Young-diagram inequalities for an SU(3) strip with two sites, one pentagon and one hexagon per cell

For each n ∈ ℤ, the sites aₙ and bₙ have three states (colours), P swaps two sites, and

H = Σₙ [4 [P(aₙ, bₙ) + P(bₙ, aₙ₊₁)] + P(aₙ, aₙ₊₂)].

Bound the ground-state energy per cell, e, in exact rationals.

Bounds and percentage ranges are rounded outwards (lower ends down, upper ends up), but values after ≈ are rounded to the nearest. The gap and percentages come from the printed bounds.

Averaged over n, let x = ⟨P(aₙ, bₙ) + P(bₙ, aₙ₊₁)⟩/2 and y = ⟨P(aₙ, aₙ₊₂)⟩, so that e = 8x + y. A block here is two groups of sites, with one coupling inside each and one between them. The sum P(A) of all swaps in a group equals Σ(column − row) over the boxes of its Young diagram, which has at most three rows and is written by row lengths. The swaps across are P(A; B) = P(A ∪ B) − P(A) − P(B), and α⊗β → γ gives the diagrams of A, B and A ∪ B. A block's lowest level, averaged over its images under the lattice's symmetries, is a linear inequality on the means, and a linear program combines these.

Single bonds give x ≥ −1 and y ≥ −1, so e ≥ −8 − 1 = −9. Such blocks of three gain nothing in x and y alone.

Blocks of four sites:
- P(a₁, b₂, b₃; a₃) is least for [21]⊗[1] → [211], at −2 − 0 = −2, so 2x + y ≥ −2 (the last optimum had −3).
Then e = 6x + (2x + y) ≥ −6 − 2 = −8. An optimal point is x = −1, y = 0. Such blocks of five or six gain nothing in x and y alone.

Bring in the uncoupled p = ⟨P(aₙ, aₙ₊₁)⟩, which must cancel in the end:
- P(a₁, b₁, b₂, a₃, a₄; a₂) is least for [32]⊗[1] → [321], at 0 − 2 = −2, tied with [41]⊗[1] → [411], so 2x + y + 2p ≥ −2.
- P(a₁, a₂, b₂, b₃, a₅; a₃) is least for [32]⊗[1] → [321], at 0 − 2 = −2, tied with [41]⊗[1] → [411], so 2x + 2y + p ≥ −2.
- 2P(a₁, a₂; b₁) − P(a₁, a₂) is least for [11]⊗[1] → [111], at 2(−3 + 1) − (−1) = −3, tied with [2]⊗[1] → [21], so 4x − p ≥ −3.
Then e = (5/7)(2x + y + 2p) + (1/7)(2x + 2y + p) + (11/7)(4x − p) ≥ −10/7 − 2/7 − 33/7 = −45/7 ≈ −6.4286. An optimal point is x = −11/14, y = −1/7, p = −1/7.

All two-group blocks of up to six among nine consecutive sites (ordered a₁, b₁, a₂, …), with 12 unknowns, give e ≥ −1371/214 ≈ −6.4065 from 8 inequalities, a separate certificate that is not printed. The uncoupled p was picked with hindsight, by trying subsets of the means in this program's certificate.

From above, take products of antisymmetrized blocks. A swap is −1 inside one, and between blocks its mean is the chance of equal colours. Periods of 1, 2, 3 and 4 cells were searched.
- Single sites, repeated every three cells: give colour 1 to a₁, b₂, colour 2 to b₁, a₃ and colour 3 to a₂, b₃. Then x = 0 and y = 0, so e ≤ 0.
- Pairs, repeated every three cells: antisymmetrize a₁b₁ in colours {1, 2}, a₂b₂ in colours {1, 3} and a₃b₃ in colours {2, 3}. Then x = (−3×1 + 3×1/4)/6 = −3/8 and y = 1/4, so e ≤ −11/4 = −2.75.
- Up to three sites, repeated every three cells: antisymmetrize a₁b₁a₂ in a singlet and b₂a₃b₃ in a singlet. Then x = (−4×1 + 2×1/3)/6 = −5/9 and y = 1/3, so e ≤ −37/9 ≈ −4.1111.

Numerically, weighted clusters of 9 sites certify e ≥ −5.768 (0.8 s), and a matrix-product state of bond dimension 32 certifies e ≤ −5.457 (3 s). The gap between the rational bounds −1371/214 (from all two-group blocks) and −37/9 is 2.30, about 27% of the best upper bound's depth below the infinite-temperature energy of 3. By the numerical bounds, the rational lower bound's own error is 27 to 42% of that gap.

The matrix-product state has x = −0.6965, y = 0.1142 and p = 0.1001 (uncertified). Its excess over −45/7, which includes its own error, is the sum of each inequality's slack times its multiplier:

inequality | slack | multiplier | product
2x + y + 2p ≥ −2 | 0.9214 | 5/7 | 0.6581
2x + 2y + p ≥ −2 | 0.9355 | 1/7 | 0.1336
4x − p ≥ −3 | 0.1139 | 11/7 | 0.1790

These products, from the rounded means, add up to 0.9707.

With coupling J on the y bonds, e = 8x + Jy. Keep to coupled pairs. Other blocks then matter too:
- P(a₁, b₂, b₃, a₅; a₃) is least for [22]⊗[1] → [221], at −2 − 0 = −2, tied with [31]⊗[1] → [311], so x + y ≥ −1.

J | optimal x, y | e ≥
0 to 8 | −1, 0 | −8
8 to 16 | 0, −1 | −J